Replacing the long-range repulsion in an 11-dot piece of the triangular lattice by a short-range lower bound

The dots, with one orbital each, lie on a triangular grid:

 1   2   3
   4   5   6
     7   8   9  10
              11

The 19 nearest-neighbour bonds are 1–2–3, 4–5–6, 7–8–9–10–11, 1–4, 2–4, 2–5, 3–5, 3–6, 4–7, 5–7, 5–8, 6–8, 6–9 and 9–11. The Hamiltonian is H = −t Σ hᵢⱼ + U Σ nᵢ↑nᵢ↓ + Σ Vᵢⱼnᵢnⱼ, where hᵢⱼ = Σσ (c†ᵢσ cⱼσ + h.c.) hops along a bond. Here t = 1 and U = 20, so energies are in units of t. The last sum has each pair of dots once. At r spacings apart, Vᵢⱼ is 4/r rounded to 0.01.

E₀ is the lowest energy of this finite extended Hubbard model with four electrons. How much of the repulsion can a short-range model keep, while staying below it as an operator?

Bounds are rounded outwards (lower ones down, upper ones up), and the uniform repulsion W is rounded down. Errors come from the printed numbers.

Up to one-body terms the repulsion is ½Σᵢⱼ Vᵢⱼnᵢnⱼ, with Vᵢᵢ = U. Some of its rows are:
dot 1: 20.00, 4.00, 2.00, 4.00, 2.31, 1.51, 2.00, 1.51, 1.15, 0.92, 0.92
dot 2: 4.00, 20.00, 4.00, 4.00, 4.00, 2.31, 2.31, 2.00, 1.51, 1.15, 1.11
dot 3: 2.00, 4.00, 20.00, 2.31, 4.00, 4.00, 2.00, 2.31, 2.00, 1.51, 1.33
dot 5: 2.31, 4.00, 4.00, 4.00, 20.00, 4.00, 4.00, 4.00, 2.31, 1.51, 1.51
dot 6: 1.51, 2.31, 4.00, 2.00, 4.00, 20.00, 2.31, 4.00, 4.00, 2.31, 2.00
dot 9: 1.15, 1.51, 2.00, 1.51, 2.31, 4.00, 2.00, 4.00, 20.00, 4.00, 4.00

Put xᵢ = nᵢ − ρᵢ, with ρ = (0.67, 0.28, 0.31, 0.28, 0.31, 0.32, 0.31, 0.32, 0.26, 0.47, 0.47) rounded from the symmetry-averaged density of H's numerical ground state, so that Σxᵢ = 0; all eigenvalues below are on such neutral vectors. If V − W is positive semidefinite on them, dropping ½x·(V − W)x can only lower the energy. This is Onsager's argument, and it leaves the repulsion W and a one-body potential. The simpler model's ground state, tried in the full H, also gives an upper bound. A uniform on-site W can be as large as V's least eigenvalue, 14.479, whose charge pattern is (0.25, −0.28, 0.10, −0.28, 0.52, −0.34, 0.10, −0.34, 0.48, −0.11, −0.11). With W = 14.47, the dropped term's mean in H's numerical ground state is spread over V's eigenvectors as follows.

eigenvalue v | ⟨x²⟩ along it | ½(v − 14.47)⟨x²⟩
14.479 | 0.2906 | 0.001
14.613 | 0.3071 | 0.022
15.177 | 0.2800 | 0.099
15.575 | 0.3141 | 0.174
15.597 | 0.2950 | 0.166
16.077 | 0.3942 | 0.317
17.086 | 0.2093 | 0.274
19.713 | 0.1780 | 0.467
20.739 | 0.1117 | 0.350
25.606 | 0.0611 | 0.340

A small semidefinite program then chooses, for each of two ranges, a W that is positive semidefinite on neutral vectors and makes that mean nearly least, and V − W ⪰ 0 is checked exactly after rounding. The table has one entry of each symmetry class where some W isn't 0.

dot or pair | V | W on-site | W up to one bond
1 | 20.00 | 16.10 | 16.98
2 | 20.00 | 13.68 | 16.67
3 | 20.00 | 15.72 | 17.84
5 | 20.00 | 14.62 | 16.99
6 | 20.00 | 13.77 | 16.16
9 | 20.00 | 14.40 | 17.06
10 | 20.00 | 15.90 | 18.33
1–2 | 4.00 | 0 | 1.08
2–3 | 4.00 | 0 | 1.64
2–4 | 4.00 | 0 | 0.97
2–5 | 4.00 | 0 | 1.24
3–5 | 4.00 | 0 | 1.56
3–6 | 4.00 | 0 | 1.43
5–6 | 4.00 | 0 | 1.15
6–8 | 4.00 | 0 | 0.83
6–9 | 4.00 | 0 | 0.97
9–10 | 4.00 | 0 | 1.95
10–11 | 4.00 | 0 | 2.56

Each interacting model's energy is certified by Cholesky factorization in every spin sector, in about 1.3 s. The best determinant found, with Sᶻ = 1, gives 3.908, which is 1.051 above the last row's upper bound. Errors are measured from that bound, as shares of this correlation energy.

W | largest eigenvalue of V − W | dropped term's mean in H's state | Σ⟨nᵢ↑nᵢ↓⟩ in the simpler model | E₀ ≥ | E₀ ≤ | lower bound's error
none (Hartree) | 25.61 | 19.871 | 0.50 | −22.313 | 11.514 | 2395%
uniform on-site | 11.14 | 2.210 | 0.04 | 0.307 | 3.408 | 243%
on-site | 10.70 | 1.704 | 0.04 | 0.873 | 3.242 | 189%
up to one bond | 4.88 | 0.474 | 0.02 | 2.358 | 2.886 | 47%
all of V | 0.00 | 0.000 | 0.02 | 2.856 | 2.857 | –

Cutting V off in the fluctuations x, while keeping the one-body potential, isn't safe. Taking U alone or U and the bonds' Vᵢⱼ as W leaves least eigenvalues of −5.52 and −5.95 in V − W, and gives energies of about 6.950 and 2.945, both above E₀.